# Bounds from the two-particle reduced Hamiltonian: 5 electrons in 5 orbitals of the radical [Cl][Ga][Cl]

The radical Cl₂Ga (SMILES [Cl][Ga][Cl], with its heavy atoms numbered from the left). It lies in the yz plane. Bond lengths in Å: Cl1–Ga 2.17. We keep 5 electrons in 5 localized ROHF/def2-SVP orbitals of the doublet, and freeze the other 60. Filled in the mean field: 1 = σ(Cl1–Ga), 2 = p(Cl3). Half filled: 3 = sp(Ga). Empty: 4 = px(Ga), 5 = σ*(Cl1–Ga).

H = Σ h_pq E_pq + ½ Σ (pq|rs) (E_pq E_rs − δ_qr E_ps), where E_pq = a†_p↑ a_q↑ + a†_p↓ a_q↓. It is defined by these rounded integrals, in units of 10 millihartree, with h_pq = h_qp and (pq|rs) = (qp|rs) = (rs|pq). Any others are zero.
h11 = −192, h22 = −153, h33 = −129, h44 = −117, h55 = −113, h12 = 1, h13 = 1, h15 = 1, h25 = 1, h35 = 7
(11|11) = 58, (11|22) = 17, (11|33) = 27, (11|44) = 27, (11|55) = 38, (22|22) = 51, (22|33) = 21, (22|44) = 22, (22|55) = 21, (33|33) = 37, (33|44) = 30, (33|55) = 28, (44|44) = 31, (44|55) = 27, (55|55) = 32
(13|13) = 3, (14|14) = 1, (15|15) = 6, (23|23) = 1, (25|25) = 1, (34|34) = 4, (35|35) = 4, (45|45) = 2
(11|13) = −6, (11|15) = 5, (11|25) = 2, (11|35) = −7, (22|13) = 1, (22|15) = −2, (22|23) = −2, (22|25) = −5, (22|35) = 2, (33|13) = 3, (33|15) = −2, (33|23) = 1, (33|25) = 1, (33|35) = 2, (44|13) = 2, (44|15) = −3, (44|23) = 1, (44|25) = 1, (55|13) = −1, (55|23) = 1, (55|25) = 1, (55|35) = −2
(13|15) = −3, (13|35) = 1, (14|34) = 2, (14|45) = −1, (15|35) = −1, (23|25) = 1, (34|45) = −1

Proved bounds are rounded outwards, and the gaps between them come from the printed numbers. Means, estimates and other approximate numbers below are rounded one at a time, so a list of them can miss its exact total in the last digit, and one that shows as zero may just be small. The bounds and gains that are used to compare choices come from unrounded coefficients, so a proof with rounded ones can differ from them. Choices that are combined are tuned again together, so their gains do not simply add.

The aim is to bound the lowest energy E of 5 electrons from below, with a proof that diagonalizes only a two-particle matrix.

## A trial state

H is small enough to diagonalize numerically, so we use the ground state and its energy to choose a short trial state, allowing up to nine configurations and 36 determinants in all. For an upper bound, mix these configurations, where |22↑00⟩ means a†_1↑ a†_1↓ a†_2↑ a†_2↓ a†_3↑ acting on the vacuum, and so on:
φ1 = |22↑00⟩
φ2 = |02↑02⟩
φ3 = |0220↑⟩
φ4 = |↑2020⟩
The determinant |22↑00⟩ has the energy −2·192 − 2·153 − 129 + 58 + 51 + 4·17 + 2·27 + 2·21 − 3 − 1 = −550. By the Slater–Condon rules, the lower triangle of ⟨φi|H + 550|φj⟩ is
φ1: 0
φ2: 6, 147
φ3: 3, −10, 136
φ4: −2, 0, 0, 75
Take ψ = 50 φ1 − 2 φ2 − φ3 + φ4. Then ⟨ψ|H + 550|ψ⟩ = −941 and ⟨ψ|ψ⟩ = 2506, so E ≤ −550 − 941/2506 ≤ −550.37.

## Putting every pair in the lowest pair state

Each of N particles belongs to N − 1 pairs, so H is the sum over all pairs of M/(N − 1), where M = h(1) + h(2) + (N − 1) v(1, 2) is Coleman's reduced Hamiltonian for two particles, and v is the repulsion. If M's lowest eigenvalue is m, then M − m is a sum of projectors on pair states, each of which contributes the square of an operator that removes a pair. There are N(N − 1)/2 pairs, so E ≥ N m/2.

Write s12 for the singlet pair state of orbitals 1 and 2, t12 for their triplets, and so on. The diagonal of M is 2 h_pp + (N − 1)(pp|pp) for s_pp, and h_pp + h_qq + (N − 1)((pp|qq) ± (pq|pq)) for s_pq and t_pq. All eigenvalues below include the off-diagonal elements too, and were bounded in exact arithmetic.

With N = 5 electrons, the diagonal is
s11 −152, s12 −277, s13 −201, s14 −197, s15 −129, s22 −102, s23 −194, s24 −182, s25 −178, s33 −110, s34 −110, s35 −114, s44 −110, s45 −114, s55 −98
t12 −277, t13 −225, t14 −205, t15 −177, t23 −202, t24 −182, t25 −186, t34 −142, t35 −146, t45 −130
Its lowest singlet and triplet eigenvalues are at least −278.61 and −278.79, so E ≥ −2.5·278.79 = −696.975.

The same can be done with the 5 holes. The completely filled state has the energy −211. Holes repel each other as electrons do, and their one-particle matrix is minus the Fock matrix of that state, h′_pq = −h_pq − Σ_r (2 (pq|rr) − (pr|rq)):
h′11 = −74, h′22 = −58, h′33 = −108, h′44 = −119, h′55 = −134, h′12 = −1, h′13 = −1, h′15 = 8, h′23 = −3, h′25 = −5

With N = 5 holes, the diagonal is
s11 84, s12 −64, s13 −62, s14 −81, s15 −32, s22 88, s23 −78, s24 −89, s25 −104, s33 −68, s34 −91, s35 −114, s44 −114, s45 −137, s55 −140
t12 −64, t13 −86, t14 −89, t15 −80, t23 −86, t24 −89, t25 −112, t34 −123, t35 −146, t45 −153
Its lowest singlet and triplet eigenvalues are at least −150.11 and −153.55, so E ≥ −211 − 2.5·153.55 = −594.875.

Holes do better, so go on with holes. The bound is still about 44.5 below the upper bound.

## Limits on how the pairs can be distributed

From now on let s12 and t12 also stand for the mean numbers of hole pairs in those states, and n1 for the mean number of holes in orbital 1. Counting pairs gives 4 n1 = 2 s11 + Σ_q (s1q + t1q), over q ≠ 1. The bound lets all 10 pairs sit in one state, which fermions can't do. None of these quantities can be negative:
- 4 − Σ s, summed over all singlet states, which is half the excess of the total spin squared over its least value.
- 1 − n_p + s_pp, 2 − n_p − n_q + 2 s_pq and 6 − 3 n_p − 3 n_q + 2 t_pq, from squaring the operators that add a pair of holes (the D condition).
- n_p − 2 s_pp, n_p + s_pq − t_pq and 3 n_p − 3 s_pq − t_pq, from squaring the operators that flip a spin in p, or move a particle from p to q without or with a spin matrix (the G condition).
Subtracting any positive multiples of them from H only lowers it, and changes only the diagonal of M and a constant. Subtracting x s_pq or x t_pq lowers that element by 4x, and subtracting x n_p lowers each element by x for each of its particles in p.

Optimizing all 71 quantities together shows that they could raise the bound to about −564.29 (computed, not proved), and we look for a short proof that comes close to that. We add a few quantities at a time, and stop when the rest would close little of the gap to the upper bound.

## Round 1

The bound so far would be reached by about these numbers of pairs, after sharing out any under 0.1 among the rest:
t34 = 0.17, t45 = 9.83
They imply n ≈ (0.00, 0.00, 0.04, 2.50, 2.46), against (0.00, 0.00, 1.00, 2.00, 2.00) in ψ. That puts more than two holes in orbitals 4 and 5. By itself a quantity can help only if it is negative for these numbers, and it can be used most heavily if it is nearly zero in ψ. Each table has a selection of the quantities not yet subtracted. Of those that are clearly negative, it has up to seven that are most negative compared with their effect on M, and any with Σ s. Of those that are clearly positive, it has the one that is smallest in ψ. The last column is what each quantity would add alone, with the best multiples (computed, not proved).

| quantity | for these numbers | in ψ | gain |
| --- | --- | --- | --- |
| 4 − Σ s | 4.00 | 0.00 | 0.0 |
| 1 − n4 + s44 | −1.50 | 0.00 | 5.1 |
| 1 − n5 + s55 | −1.46 | 0.00 | 1.9 |
| 2 − n4 − n5 + 2 s45 | −2.96 | 0.00 | 5.7 |
| n4 + s45 − t45 | −7.33 | 0.00 | 8.6 |
| 3 n4 − 3 s45 − t45 | −2.33 | 0.01 | 7.5 |
| n5 + s45 − t45 | −7.37 | 0.00 | 5.3 |
| 3 n5 − 3 s45 − t45 | −2.46 | 0.00 | 1.3 |

Optimizing these together, and leaving out those that add little, leads us to subtract
8(2 − n4 − n5 + 2 s45) + 5.4(3 n4 − 3 s45 − t45)

This leaves the constant 16 to pay, and the diagonal of M becomes
s11 84, s12 −64, s13 −62, s14 −89.2, s15 −24, s22 88, s23 −78, s24 −97.2, s25 −96, s33 −68, s34 −99.2, s35 −106, s44 −130.4, s45 −136.4, s55 −124
t12 −64, t13 −86, t14 −97.2, t15 −72, t23 −86, t24 −97.2, t25 −104, t34 −131.2, t35 −138, t45 −131.6
Its lowest singlet and triplet eigenvalues are at least −138.33 and −138.36, so E ≥ −211 − 2.5·138.36 − 16 = −572.9.

## Round 2

The bound so far would be reached by about these numbers of pairs, after sharing out any under 0.1 among the rest:
s44 = 0.56, s45 = 0.38, s55 = 0.15, t35 = 8.91
They imply n ≈ (0.00, 0.00, 2.23, 0.38, 2.40).

| quantity | for these numbers | in ψ | gain |
| --- | --- | --- | --- |
| 4 − Σ s | 2.91 | 0.00 | 0.0 |
| 1 − n3 + s33 | −1.23 | 0.00 | 1.2 |
| 1 − n5 + s55 | −1.25 | 0.00 | 0.5 |
| 6 − 3 n3 − 3 n4 + 2 t34 | −1.81 | 0.00 | 1.2 |
| 2 − n3 − n5 + 2 s35 | −2.63 | 0.00 | 2.7 |
| n3 + s35 − t35 | −6.68 | 0.00 | 1.9 |
| n5 + s35 − t35 | −6.51 | 1.00 | 1.3 |
| 6 − 3 n4 − 3 n5 + 2 t45 | −2.32 | 0.00 | 2.4 |

Optimizing these together with the ones subtracted earlier, and leaving out those that add little, leads us to subtract, in all,
0.5(2 − n3 − n5 + 2 s35) + 0.4(n3 + s35 − t35) + 7.4(2 − n4 − n5 + 2 s45) + 0.3(6 − 3 n4 − 3 n5 + 2 t45) + 5(3 n4 − 3 s45 − t45)

This leaves the constant 17.6 to pay, and the diagonal of M becomes
s11 84, s12 −64, s13 −61.9, s14 −87.7, s15 −23.2, s22 88, s23 −77.9, s24 −95.7, s25 −95.2, s33 −67.8, s34 −97.6, s35 −110.7, s44 −127.4, s45 −134.1, s55 −122.4
t12 −64, t13 −85.9, t14 −95.7, t15 −71.2, t23 −85.9, t24 −95.7, t25 −103.2, t34 −129.6, t35 −135.5, t45 −133.3
Its lowest singlet and triplet eigenvalues are at least −135.94 and −135.92, so E ≥ −211 − 2.5·135.94 − 17.6 = −568.45.

## Round 3

The bound so far would be reached by about these numbers of pairs, after sharing out any under 0.1 among the rest:
s33 = 0.18, s35 = 0.44, s44 = 1.41, s45 = 1.06, s55 = 1.03, t34 = 1.37, t35 = 1.33, t45 = 3.18
They imply n ≈ (0.00, 0.00, 0.88, 2.11, 2.02).

| quantity | for these numbers | in ψ | gain |
| --- | --- | --- | --- |
| 4 − Σ s | −0.12 | 0.00 | 0.0 |
| 1 − n3 + s33 | 0.31 | 0.00 | 0.0 |
| n4 − 2 s44 | −0.71 | 0.00 | 0.1 |
| 6 − 3 n1 − 3 n4 + 2 t14 | −0.32 | 0.00 | 0.0 |
| 6 − 3 n2 − 3 n4 + 2 t24 | −0.32 | 0.00 | 0.0 |
| 2 − n3 − n4 + 2 s34 | −0.98 | 0.00 | 3.6 |
| 6 − 3 n3 − 3 n4 + 2 t34 | −0.21 | 0.00 | 0.0 |
| n3 + s34 − t34 | −0.50 | 0.00 | 0.2 |
| 3 n5 − 3 s45 − t45 | −0.31 | 0.00 | 0.0 |

Optimizing these together with the ones subtracted earlier, and leaving out those that add little, leads us to subtract, in all,
2(4 − Σ s) + 4.5(1 − n3 + s33) + 5.1(2 − n3 − n4 + 2 s34) + 0.3(6 − 3 n3 − 3 n4 + 2 t34) + 2(2 − n3 − n5 + 2 s35) + 9.6(2 − n4 − n5 + 2 s45) + 6.5(3 n4 − 3 s45 − t45)

This leaves the constant 47.7 to pay, and the diagonal of M becomes
s11 92, s12 −56, s13 −41.5, s14 −76.9, s15 −12.4, s22 96, s23 −57.5, s24 −84.9, s25 −84.4, s33 −53, s34 −115.2, s35 −97.9, s44 −113.8, s45 −120.1, s55 −108.8
t12 −64, t13 −73.5, t14 −92.9, t15 −68.4, t23 −73.5, t24 −92.9, t25 −100.4, t34 −116.8, t35 −121.9, t45 −119.3
Its lowest singlet and triplet eigenvalues are at least −122.36 and −122.32, so E ≥ −211 − 2.5·122.36 − 47.7 = −564.6.

## Where the slack is

As we saw, all the quantities together give about −564.29. They only change the diagonal of M. The full D, Q and G conditions, whose squares also mix different orbitals, would give about −550.65 with the same limit on the spin (both computed, not proved).

The lower bound is at most 14.23 below the upper bound. Evaluating each nonnegative part in ψ shows where that slack lies.

| part | slack |
| --- | --- |
| 2(4 − Σ s) | 0.00 |
| 4.5(1 − n3 + s33) | 0.00 |
| 5.1(2 − n3 − n4 + 2 s34) | 0.00 |
| 0.3(6 − 3 n3 − 3 n4 + 2 t34) | 0.00 |
| 2(2 − n3 − n5 + 2 s35) | 0.00 |
| 9.6(2 − n4 − n5 + 2 s45) | 0.00 |
| 6.5(3 n4 − 3 s45 − t45) | 0.07 |
| the pairs above the lowest eigenvalue of M | 14.15 |
| rounding of the total and of the rows above | 0.01 |

## Result

So −564.60 ≤ E ≤ −550.37 is proved for this Hamiltonian. The window is 14.23 wide (about 142 millihartree). Diagonalizing in floating point gives E ≈ −550.55, which isn't part of the proof.